Weighted clusters for the spin-1/2 XXZ model in a field on the pendant-spin Union Jack lattice, J = (1, 1, 1, 1), Δ = 3, h = 3

Spins 1/2 sit on the infinite Union Jack lattice with one extra site hanging from every site. Its 2D cell has four sites (A, B, C, D), and A(1,0) is A shifted by (1,0) cells. Each cell's eight bonds form four symmetry classes:
class 1, J₁ = 1: A–A(1,0), A–A(0,1) (making a connected net)
class 2, J₂ = 1: A–B, A–B(1,0), A–B(0,−1), A–B(1,−1) (making a connected net)
class 3, J₃ = 1: A–C (to the pendant sites, making dimers)
class 4, J₄ = 1: B–D (to the pendant sites, making dimers)
H = Σ J (SˣᵢSˣⱼ + SʸᵢSʸⱼ + Δ SᶻᵢSᶻⱼ) − h Σ Sᶻᵢ counts each bond once, with Δ = 3, h = 3 and ħ = 1. Bound the ground-state energy per site, e.

Bounds are rounded outwards (lower ones down, upper ones up), and the levels in the term-by-term sum down. Gaps and percentages come from the printed numbers.

Let t₁, t₂, t₃, t₄ be the means of ⟨SˣSˣ + SʸSʸ⟩ over each class, z₁, z₂, z₃, z₄ those of ⟨SᶻSᶻ⟩ over each class and m(A), m(B), m(C), m(D) those of ⟨Sᶻ⟩ over each letter's sites. Then e = 0.5 t₁ + t₂ + 0.25 t₃ + 0.25 t₄ + 1.5 z₁ + 3z₂ + 0.75 z₃ + 0.75 z₄ − 0.75 m(A) − 0.75 m(B) − 0.75 m(C) − 0.75 m(D). Let each bond take the field (1/3)|J| from an A site, 0.6 |J| from a B site, 3|J| from a C site and 3|J| from a D site. One bond splits by its total Sᶻ, with levels −1.25, −0.25, 5/12, 13/12 in class 1; −0.75 ± √(0.5² + (2/15)²), 17/60, 73/60 in class 2; −0.75 ± √(73/36), −11/12, 29/12 in class 3; −2.05, 0.55, −1.05, 2.55 in class 4. Term by term, e ≥ −(1/2) × 1.25 − 1.2675 − (1/4) × 2.1741 − (1/4) × 2.05 > −2.9486.

Any state bounds e from above. These repeat a unit along the given cell vectors, perhaps with commuting or disjoint gates on top, so that interval arithmetic can evaluate them on the infinite lattice.
optimized unit | repeated by | e ≤
eight unentangled spins | (1,1) (1,−1) | −1.3126
eight spins with 16 commuting gates exp(−iθSᶻSᶻ), one a bond, in local axes | (1,1) (1,−1) | −1.3397
one 16-site cluster | (2,0) (0,2) | −1.3298
one 16-site cluster joined by two 4-site gates | (2,−2) (1,1) | −1.3383

For Anderson's cluster bound, spread one cell's total couplings, 2 for t₁, 4 for t₂, 1 for t₃, 1 for t₄, 6 for z₁, 12 for z₂, 3 for z₃, 3 for z₄, −3 for m(A), −3 for m(B), −3 for m(C) and −3 for m(D), over the matching terms in a cluster, to make an operator W. Averaged over its symmetry copies, ⟨W⟩ = 4e in the ground state, so e ≥ λ/4 for its lowest eigenvalue λ. The weights can be tuned, and other terms added with weights that cancel over equivalent places, since neither changes that average. These are five of 23 clusters tried with tuned weights, each the best trade-off of bound and simplicity in its size range, except III, picked as a weaker contrast:
I, a class-2 bond with six of its ten neighbours: A, B, C, D, A(−1,1), A(−1,0), A(0,1), B(1,−1)
II, a class-2 bond with eight of its ten neighbours: A, B, C, D, A(−1,0), A(0,1), B(1,0), B(0,−1), A(1,0), A(0,−1)
III, B with its five neighbours and four further sites: B, D, A, A(−1,0), A(0,1), A(−1,1), C, C(−1,0), C(0,1), C(−1,1)
IV, a class-2 bond with its ten neighbours: A, B, C, D, A(−1,1), A(−1,0), A(0,1), B(1,−1), B(1,0), B(0,−1), A(1,0), A(0,−1)
V, B with its five neighbours and eight further sites: B, A(−1,1), A, A(−1,0), A(0,1), D, B(−1,0), B(0,1), A(−2,0), A(0,2), A(−2,1), A(−1,2), B(−1,1), C(−1,1)

The table has certified lower bounds on e, with the number of free weights in brackets. The gap is from a row's best bound to the best trial state's energy, relative to that energy's magnitude, 1.3397.
cluster | sites | bonds by class | equal weights | tuned weights | added pair terms | added three-site terms | gap | seconds
I | 8 | 4+5+1+1 | −1.8841 | −1.4354 (11) | −1.4330 (19) | −1.4305 (58) | 6.8% | 1
II | 10 | 4+9+1+1 | −1.8364 | −1.3926 (13) | −1.3919 (27) | −1.3873 (137) | 3.6% | 5
III | 10 | 4+4+4+1 | −1.4354 | none free | none free | none free | 7.1% | 0.2
IV | 12 | 6+13+1+1 | −1.7469 | −1.3790 (23) | −1.3736 (51) | not run | 2.5% | 6
V | 14 | 10+15+1+1 | −1.7622 | −1.3725 (30) | −1.3679 (76) | not run | 2.1% | 39
On V, tuned weights close 92% of the gap from −1.7622 and added pair terms 1.1%.

Number the sites of III from 1 to 10. Equal weights put 0.5 for t₁ on 3–4, 3–5, 4–6, 5–6; 1 for t₂ on 1–3, 1–4, 1–5, 1–6; 0.25 for t₃ on 3–7, 4–8, 5–9, 6–10; 1 for t₄ on 1–2; 1.5 for z₁ on 3–4, 3–5, 4–6, 5–6; 3 for z₂ on 1–3, 1–4, 1–5, 1–6; 0.75 for z₃ on 3–7, 4–8, 5–9, 6–10; 3 for z₄ on 1–2; −0.75 for m(A) on 3, 4, 5, 6; −3 for m(B) on 1; −0.75 for m(C) on 7, 8, 9, 10; −3 for m(D) on 2. For total Sᶻ = 1, 2, 3, 4, 5, W's lowest levels are −5.1815, −5.7160, −5.7413, −4.8998, 0.0000, and no other sector goes below the least of them. Interval Cholesky factorization proves W ≥ −5.7414, so e ≥ −1.4354.

The best lower bound is the table's entry for V with added pair terms, whose certificate isn't printed. So −1.3679 ≤ e ≤ −1.3397, which is 0.0271 to 0.0553 below the unentangled state's −1.3126.
uncertified mean | optimum of cluster V | best trial state | difference × coefficient in e
t₁ | −0.1257 | −0.0490 | 0.0384
t₂ | −0.0668 | −0.0301 | 0.0367
t₃ | −0.0824 | −0.0258 | 0.0142
t₄ | −0.0164 | −0.0037 | 0.0032
z₁ | −0.1188 | −0.2220 | −0.1548
z₂ | −0.0553 | −0.0062 | 0.1473
z₃ | −0.0587 | −0.0063 | 0.0393
z₄ | 0.2180 | 0.2412 | 0.0174
m(A) | −0.1041 | −0.0102 | −0.0704
m(B) | 0.4408 | 0.4835 | −0.0320
m(C) | 0.4865 | 0.4975 | −0.0083
m(D) | 0.4952 | 0.4988 | −0.0027
The last column adds up to 0.0283, which differs from cluster V's gap of 0.0282 owing to rounding.

Retuning cluster IV, without added terms, at other values of h gives these bounds, beside some of its uncertified means:
h | e ≥ | m(A) | m(B) | m(C) | m(D)
0 | −0.9486 | 0.00 | 0.00 | 0.00 | 0.00
1 | −0.9550 | −0.004 | −0.003 | 0.05 | 0.03
2 | −1.0736 | −0.13 | 0.30 | 0.46 | 0.42
4 | −1.7364 | −0.02 | 0.49 | 0.50 | 0.50
5 | −2.1056 | −0.01 | 0.49 | 0.50 | 0.50
7 | −2.8503 | 0.004 | 0.49 | 0.50 | 0.50
Used as a trial state at another h, the original ground state has energy e + (−0.25 m(A) − 0.25 m(B) − 0.25 m(C) − 0.25 m(D))(h − 3), which can't be below that row's bound. Since e ≤ −1.3397, h = 7 gives 0.25 m(A) + 0.25 m(B) + 0.25 m(C) + 0.25 m(D) ≤ (−2.8503 + 1.3397)/(−4) ≤ 0.378 and h = 2 gives 0.25 m(A) + 0.25 m(B) + 0.25 m(C) + 0.25 m(D) ≥ (−1.0736 + 1.3397)/1 ≥ 0.266.